Electrons at fillings 1/6, 2/7 and 1/2 of the lowest Landau level, in an inversion layer

Spin-polarized electrons on the infinite plane are confined to the lowest Landau level, with ν particles per flux quantum. Lengths are in magnetic lengths ℓ, and energies in e²/ℓ. The Coulomb law is averaged over a frozen Fang–Howard profile of density ∝ z² exp(−z). The pair potential v(r) has the transform v̂(k) = (2π/k)(8 + 9k + 3k²)/(8(1 + k)³). We bound ε, the least interaction energy per particle less the uniform mean field, in this projected model.

Bounds are rounded outwards: lower ones and their terms down, and upper ones (the trial states' energies) up. Gaps and percentages come from the printed numbers.

The guiding centres Rⱼ have a structure factor s = ⟨|Σⱼ exp(ik·Rⱼ)|²⟩/N ≥ 0, averaged over angles and without the mean density's peak. Write x = k² and [f] = ∫s f exp(−x/2) dx. A particle has on average aₘ = 2ν − 2(−1)ᵐ + [Lₘ] ≥ 0 partners of relative angular momentum m, with Laguerre's Lₘ(x). The statistics make aₘ = 0 for even m. With U = v̂/(4π), ε = ε₀ + [U]/2, where ε₀ = −½∫U exp(−x/2) dx = −0.28816, rounded down. Since s ≥ 0, any W ≤ U has [W] ≤ [U]. A certificate is a W whose moment the constraints bound from below. Interval arithmetic proves each inequality for all x > 0.

Those are the pair constraints. For three-fermion operators O, ⟨O†O + OO†⟩ ≥ 0 gives matrix conditions on the same unknowns. T2 is for a pair with odd m and a hole with angular momentum j about it, up to some m + j. Its diagonal is aₘ/4 + [ψ] ≥ 1, where ψ = 2(i!/(i + l)!) xˡ Lᵢ⁽ˡ⁾(x)² exp(−x/2), i = min(m, j) and l = |m − j|. T1 is for three particles, up to some total angular momentum, and starts with 3a₁ + a₃ ≥ 16 − 16/(3ν).

ν = 1/6.
W = 0.155L₀ + 0.053L₁ + 0.018L₂ + 0.006L₃ = 0.232 − 0.107x + 0.036x²/2 − 0.006x³/6 ≤ U

x | 0.5 | 1 | 1.6 | 4 | 7.4 | 10 | 15
U | 0.2819 | 0.1562 | 0.1028 | 0.0440 | 0.0244 | 0.0182 | 0.0123
W | 0.1829 | 0.1420 | 0.1028 | 0.0280 | 0.0207 | −0.0380 | −0.6980

So [W] = 0.228 − 0.464ν + 0.053a₁ + 0.006a₃, and ε ≥ −0.28816 + 0.07533 = −0.21283.

ν = 2/7.
W = 0.1421L₀ + 0.0428L₁ + 0.0145L₂ + 0.0047L₃ + 0.0012L₄ + 0.0002L₅ = 0.2055 − 0.0917x + 0.0378x²/2 − 0.0115x³/6 + 0.0022x⁴/24 − 0.0002x⁵/120 ≤ U

x | 0.5 | 1 | 2.2 | 4 | 7.8 | 10 | 15 | 20.1
U | 0.2819 | 0.1562 | 0.0769 | 0.0440 | 0.0232 | 0.0182 | 0.0123 | 0.0092
W | 0.1641 | 0.1309 | 0.0769 | 0.0402 | 0.0217 | 0.0118 | −0.0113 | −0.0722

So [W] = 0.2202 − 0.411ν + 0.0428a₁ + 0.0047a₃ + 0.0002a₅, and ε ≥ −0.28816 + 0.05138 = −0.23678.

ν = 1/2. Use T2 for m = 1 and j = 4, with ψ = (1/12)x³(4 − x)² exp(−x/2). The optimum with pair constraints alone violates it, with a₁/4 + [ψ] = 0.571.
W = 0.1141L₀ + 0.03425L₁ + 0.0062L₂ + 0.0107L₃ + 0.0086ψ = 0.16525 − 0.07875x + 0.0383x²/2 − 0.0107x³/6 + 0.0086ψ ≤ U

x | 0.5 | 1 | 2 | 2.9 | 4 | 5.4 | 7 | 10
U | 0.2819 | 0.1562 | 0.0839 | 0.0595 | 0.0440 | 0.0330 | 0.0257 | 0.0182
W | 0.1313 | 0.1078 | 0.0785 | 0.0594 | 0.0425 | 0.0325 | 0.0075 | −0.3167

So [W] ≥ 0.05111 + 0.0086(a₁/4 + [ψ] − 1) + 0.0107(3a₁ + a₃ − 16/3), and ε ≥ −0.28816 + 0.02555 = −0.26261.

Upper bounds come from Hartree–Fock states. Uniform occupation gives νε₀, and each density wave adds its direct energy less its exchange.

State | ν = 1/6 | ν = 2/7 | ν = 1/2
uniform occupation | −0.0480 | −0.0823 | −0.1440
stripes | −0.1702 (period 5.7) | −0.1997 (period 4.8) | −0.2311 (period 4.3)
triangular Wigner crystal | −0.1961 | −0.2196 | −0.2376
triangular crystal of 2-particle bubbles | −0.1470 | −0.1964 | −0.2348

Optimized lower bounds follow, first from the pair constraints up to a given m, and last with one group of them left out.

Constraints | ν = 1/6 | ν = 2/7 | ν = 1/2 | Time
s ≥ 0 alone | −0.2882 | −0.2882 | −0.2882 | –
m ≤ 1 | −0.2291 | −0.2443 | −0.2662 | 0.04 s
m ≤ 3 | −0.2124 | −0.2372 | −0.2662 | 0.04 s
m ≤ 5 | −0.2066 | −0.2367 | −0.2662 | 0.05 s
m ≤ 7 | −0.2048 | −0.2364 | −0.2647 | 0.07 s
m ≤ 11 | −0.2045 | −0.2363 | −0.2647 | 0.08 s
m ≤ 15 | −0.2044 | −0.2362 | −0.2647 | 0.1 s
m ≤ 19 | −0.2043 | −0.2361 | −0.2647 | 0.1 s
pairs and T1 to 15 | −0.2043 | −0.2361 | −0.2579 | 0.2 s
pairs and T2 to 4 | −0.2043 | −0.2361 | −0.2641 | 0.1 s
pairs and T2 to 10 | −0.2043 | −0.2339 | −0.2562 | 0.2 s
pairs and T1 to 15 and T2 to 16 | −0.2041 | −0.2324 | −0.2555 | 1.1 s
m ≤ 19 without the statistics' zeros | −0.2044 | −0.2365 | −0.2660 | –
m ≤ 19 without aₘ ≥ 0 | −0.2491 | −0.2547 | −0.2647 | –

With gaps relative to the best trial state's gain over uniform occupation:
At ν = 1/6, −0.2041 ≤ ε ≤ −0.1961 (5.4%); T1 and T2 close 2.4% of the gap that pairs leave.
At ν = 2/7, −0.2324 ≤ ε ≤ −0.2196 (9.3%); T1 and T2 close 22% of the gap that pairs leave.
At ν = 1/2, −0.2555 ≤ ε ≤ −0.2376 (19%); T1 and T2 close 34% of the gap that pairs leave.

The first amplitudes at the relaxations' optima are uncertified, and 0 means under 0.0005.

m | 1 | 3 | 5 | 7
pseudopotential Vₘ | 0.334 | 0.239 | 0.197 | 0.172
ν = 1/6: aₘ with pair constraints | 0 | 0 | 0 | 0
with T1 and T2 | 0 | 0 | 0 | 0
in the best trial state | 0.002 | 0.05 | 0.29 | 0.81
ν = 2/7: aₘ with pair constraints | 0 | 0 | 2.73 | 3.58
with T1 and T2 | 0 | 0.63 | 2.30 | 1.04
in the best trial state | 0.13 | 0.90 | 1.81 | 1.74
ν = 1/2: aₘ with pair constraints | 0.17 | 4.63 | 1.61 | 0
with T1 and T2 | 0.71 | 3.19 | 2.03 | 1.28
in the best trial state | 1.18 | 2.57 | 1.99 | 1.50